Quantum Max Cut on a graph with 7 vertices and 14 edges

On 7 qubits, hᵢⱼ = (1 − SWAPᵢⱼ)/2 projects on a singlet. Bound the top eigenvalue λ of Σ hᵢⱼ over the 14 edges 1–2, 1–4, 1–7, 2–3, 2–4, 2–6, 3–4, 3–7, 4–5, 4–6, 4–7, 5–6, 5–7, 6–7.

Bounds are rounded outwards (lower ones down, upper ones up). Percentages come from the printed bounds, and the share of λ that the matching achieves is rounded down.

Any state's score bounds λ from below. A maximum cut, {1,3,5,6} | {2,4,7}, misses 2–4, 4–7, 5–6, and scores 11/2 as a product state. Singlets on the matching 2–6, 3–7, 4–5 leave 1/4 on the other edges, and score 3 + 11/4 = 5.75.

From above, a star of d edges has Σh ≤ (d+1)/2, so the positive parts of 2⟨h⟩ − 1 form a fractional matching. Its dual, yᵢ + yⱼ ≥ 1 with y = 1/2 on every vertex, gives λ ≤ (14 + 3.5)/2 = 8.75.

Squares of Hermitian operators are nonnegative, and expand by h² = h and {hᵢⱼ, hᵢₖ} = (hᵢⱼ + hᵢₖ − hⱼₖ)/2.
  (2 − (h₁₂ + h₂₃ + h₂₄ + h₂₆))² = 4 − 1.5(h₁₂ + h₂₃ + h₂₄ + h₂₆) − 0.5(h₁₃ + h₁₄ + h₁₆ + h₃₄ + h₃₆ + h₄₆), weight 48
  (2 − (h₁₄ + h₃₄ + h₄₅))² = 4 − 2(h₁₄ + h₃₄ + h₄₅) − 0.5(h₁₃ + h₁₅ + h₃₅), weight 12
  (4 − 2(h₁₇ + h₃₇ + h₄₇) − (h₅₇ + h₆₇))² = 16 − 6(h₁₇ + h₃₇ + h₄₇) − 3.5(h₅₇ + h₆₇) − 2(h₁₃ + h₁₄ + h₃₄) − (h₁₅ + h₁₆ + h₃₅ + h₃₆ + h₄₅ + h₄₆) − 0.5h₅₆, weight 12
  (3 − 2(h₄₅ + h₄₆ + h₅₆))² = 9 − 6(h₄₅ + h₄₆ + h₅₆), weight 6
  (3 − 2(h₅₆ + h₅₇ + h₆₇))² = 9 − 6(h₅₆ + h₅₇ + h₆₇), weight 5
The weighted sum is ≥ 0, with constant 48×4 + 12×4 + 12×16 + 6×9 + 5×9 = 531. Dropping non-edges, each coefficient of −h should reach 72:
  1–2, 2–3: 48×1.5 = 72
  1–4, 3–4: 48×0.5 + 2×12×2 = 72
  1–7, 3–7: 12×6 = 72
  2–4: 48×1.5 = 72
  2–6: 48×1.5 = 72
  4–5: 12×2 + 12×1 + 6×6 = 72
  4–6: 48×0.5 + 12×1 + 6×6 = 72
  4–7: 12×6 = 72
  5–6: 12×0.5 + 6×6 + 5×6 = 72
  5–7: 12×3.5 + 5×6 = 72
  6–7: 12×3.5 + 5×6 = 72
So λ ≤ 531/72 = 7.375.

Diagonalization certifies 7.02653 ≤ λ ≤ 7.02654. Measured from the lower end, the stars are 25% off and these squares 5.0%. At level k of a hierarchy, a semidefinite program finds the best sum of squares of degree-k polynomials in Paulis or swaps:
  Pauli level 1 (16 moments): λ ≤ 9.5001, 35% off
  swap level 1 (81 moments): λ ≤ 7.0374, 0.15% off
  Pauli level 2 (81 moments): λ ≤ 7.0280, 0.021% off
  swap level 2 (141 moments, 0.7 s): λ ≤ 7.02654, <0.001% off

Uncertified ⟨h⟩ at swap level 1 (in brackets, the top eigenstate), for one edge of each symmetry class: 0.63 (0.62) on 1–2, 0.60 (0.59) on 1–4, 0.66 (0.64) on 1–7, 0.10 (0.09) on 2–4, 0.71 (0.74) on 2–6, 0.69 (0.72) on 4–5, 0.45 (0.50) on 4–6, 0.02 (0.02) on 4–7, 0.23 (0.10) on 5–6, 0.48 (0.53) on 5–7, 0.59 (0.63) on 6–7. The relaxation puts 7.590 on the 21 pairs within {1…7}, where a total spin ≥ 1/2 allows (7 − 1)(7 + 3)/8 = 7.5. That constraint alone gives 7.0279, closing 87% of the gap.

Total spin 7/2 scores 0. For each lower total spin S, the top eigenvalue, and its bound from swap level 1 with ⟨hS²⟩ = S(S+1)⟨h⟩ imposed:
  S = 5/2, irrep [6,1], dimension 7 − 1 = 6: 3.5; bound 3.501
  S = 3/2, irrep [5,2], dimension 21 − 7 = 14: x/2 ≈ 5.781, where x² − 19x + 86 = 0; bound 5.781
  S = 1/2, irrep [4,3], dimension 35 − 21 = 14: 7.027; bound 7.028
Only S = 1/2 has a bound reaching λ.

By the printed squares alone, the matching achieves 5.75/7.375 ≥ 77.9% of λ.